Order of two Bloch levels at k = (0, 0, 1/2) in a base-centred orthorhombic lattice with space group Cmme

A particle in the infinite continuum has H = −∇² + V, with

V = −1.5 C₁ − 1.5 C₂
C₁ = cos z
C₂ = cos x sin y sin z

The coordinates are the phases bᵢ·r of the conventional cell's reciprocal basis, so ∇² = ∂x² + 1.5∂y² + 2∂z², with energies in units of ħ²b₁²/2m. Reciprocal vectors G = (h, j, l) have integer entries with h + j even, and |G|² = h² + 1.5j² + 2l².

At Bloch vector k = (0, 0, 1/2), sector A is even under (x, y, z) → (−x, y, z) and (x + π, −y, z), and odd under (x + π, y, −z). Sector B is even under (−x, y, z), (x + π, −y, z) and (x + π, y, −z). Bound their lowest levels, E_A and E_B, and Δ = E_B − E_A.

Bounds are rounded outwards (lower ones down, upper ones up). Percentages, and bounds on Δ for this V, come from the printed numbers.

Term by term V ≥ −(1.5×1 + 1.5×1) = −3, and subdividing the cell proves V ≥ v = −2.13.

Sector A has symmetrized waves of kinetic energy 0.5, 3, 4.5, …, of which six are needed.

function | kinetic energy t | mean square
f₁ = sin(z/2) | 0.5 | 1/2
f₂ = cos x sin y cos(z/2) | 3 | 1/8
f₃ = sin(3z/2) | 4.5 | 1/2
f₄ = cos x sin y cos(3z/2) | 7 | 1/8
f₅ = sin(5z/2) | 12.5 | 1/2
f₆ = cos x sin y cos(5z/2) | 15 | 1/8

C₁f₁ = −(1/2) f₁ + (1/2) f₃
C₂f₁ = (1/2) f₂ − (1/2) f₄
Vf₁ = 0.75 f₁ − 0.75 f₂ − 0.75 f₃ + 0.75 f₄
C₁f₃ = (1/2) f₁ + (1/2) f₅
C₂f₃ = (1/2) f₂ − (1/2) f₆
Vf₃ = −0.75 f₁ − 0.75 f₂ − 0.75 f₅ + 0.75 f₆

So f₁ has energy θ = 0.5 + 0.75 = 1.25, and squared couplings (after normalization) w₂ = 0.75²/4 = 0.140625, w₃ = 0.75² = 0.5625 and w₄ = 0.75²/4 = 0.140625. Orthogonal to f₁ and f₃, H ≥ t + v ≥ 3 − 2.13 = 0.87. So E = 0.492 is a lower bound if the Schur complement of H − E on f₁ and f₃ is nonnegative. Each other function lowers that by at most the product of its couplings over t + v − E, which leaves 1/2 × [[a, b], [b, c]], with
a = 0.758 − 0.140625/0.378 − 0.140625/4.378 ≥ 0.3538
c = 4.008 − 0.140625/0.378 − 0.5625/9.878 − 0.140625/12.378 ≥ 3.5676
|b| = |−0.75 − 0.140625/0.378| ≤ 1.1221
As a > 0 and ac ≥ b², E_A ≥ 0.492. From above, f₁ + u f₃ has energy (1.25 − 1.5 u + 4.5 u²)/(1 + u²), and u = 0.22 gives E_A ≤ 1.086.

Sector B starts at t = 0.5, 3, 4.5, …, of which six are needed.

function | t | mean square
g₁ = cos(z/2) | 0.5 | 1/2
g₂ = cos x sin y sin(z/2) | 3 | 1/8
g₃ = cos(3z/2) | 4.5 | 1/2
g₄ = cos x sin y sin(3z/2) | 7 | 1/8
g₅ = cos(5z/2) | 12.5 | 1/2
g₆ = cos x sin y sin(5z/2) | 15 | 1/8

C₁g₁ = (1/2) g₁ + (1/2) g₃
C₂g₁ = (1/2) g₂ + (1/2) g₄
Vg₁ = −0.75 g₁ − 0.75 g₂ − 0.75 g₃ − 0.75 g₄
C₁g₃ = (1/2) g₁ + (1/2) g₅
C₂g₃ = −(1/2) g₂ + (1/2) g₆
Vg₃ = −0.75 g₁ + 0.75 g₂ − 0.75 g₅ − 0.75 g₆

Here θ = 0.5 − 0.75 = −0.25, and w₂ = 0.75²/4 = 0.140625, w₃ = 0.75² = 0.5625 and w₄ = 0.75²/4 = 0.140625. Keeping g₁ and g₃, with E = −0.469 below 3 − 2.13:
a = 0.219 − 0.140625/1.339 − 0.140625/5.339 ≥ 0.0876
c = 4.969 − 0.140625/1.339 − 0.5625/10.839 − 0.140625/13.339 ≥ 4.8015
|b| = |−0.75 + 0.140625/1.339| ≤ 0.645
As a > 0 and ac ≥ b², E_B ≥ −0.469. From above, g₁ + u g₃ has energy (−0.25 − 1.5 u + 4.5 u²)/(1 + u²), and u = 0.15 gives E_B ≤ −0.365.

So far −1.555 ≤ Δ ≤ −0.857, which already puts B lower. Now let P project on a sector's n functions of least kinetic energy, listed above or not. Ritz's upper bound ignores the rest. Schur's lower bound keeps the couplings to them, but lowers V to −2.13 among them. Aronszajn's lowers W = V + 2.13 ≥ 0 to WP(PWP)⁻¹PW, and also bounds the second level, which Temple's inequality needs.

sector | n | Ritz (upper) | Schur | Aronszajn | Temple | (upper − best lower)/splitting | time
A | 1 | 1.25 | 0.51 | 0.59 | no bound | 49% | 5 ms
A | 4 | 0.930 | 0.917 | 0.917 | 0.861 | 0.97% | 4 ms
A | 9 | 0.9238 | 0.9194 | 0.9196 | 0.8898 | 0.31% | 5 ms
A | 20 | 0.920230 | 0.920218 | 0.920218 | 0.920033 | 0.00090% | 6 ms
B | 1 | −0.25 | −0.57 | −0.52 | −0.93 | 20% | 6 ms
B | 4 | −0.389 | −0.427 | −0.424 | −0.447 | 2.6% | 5 ms
B | 9 | −0.4153 | −0.4168 | −0.4168 | −0.4202 | 0.11% | 6 ms
B | 20 | −0.4165562 | −0.4165657 | −0.4165656 | −0.4166137 | 0.00070% | 7 ms

Hence −1.3367956 ≤ Δ ≤ −1.3367742, and B is lower. Among all the levels at this k (uncertified), E_A is band 2 and E_B is band 1.

First-order perturbation theory gives Δ = −1.5. Second order gives 1.25 − 0.140625/2.5 − 0.5625/4 − 0.140625/6.5 ≈ 1.031 for A, which is provably too high, by about 8.3% of |Δ|. For B it gives −0.25 − 0.140625/2.5 − 0.5625/4 − 0.140625/6.5 ≈ −0.469, which is provably too low, by about 3.9% of |Δ|.

With λV in place of V, second order predicts Δ ≈ −1.5 λ.

λ | predicted | certified Δ
−1 | 1.50 | [1.33, 1.34]
0.25 | −0.375 | [−0.373, −0.372]
0.5 | −0.750 | [−0.732, −0.731]
1 | −1.50 | [−1.34, −1.33]
2 | −3.00 | [−1.75, −1.74]
4 | −6.00 | [−1.54, −1.53]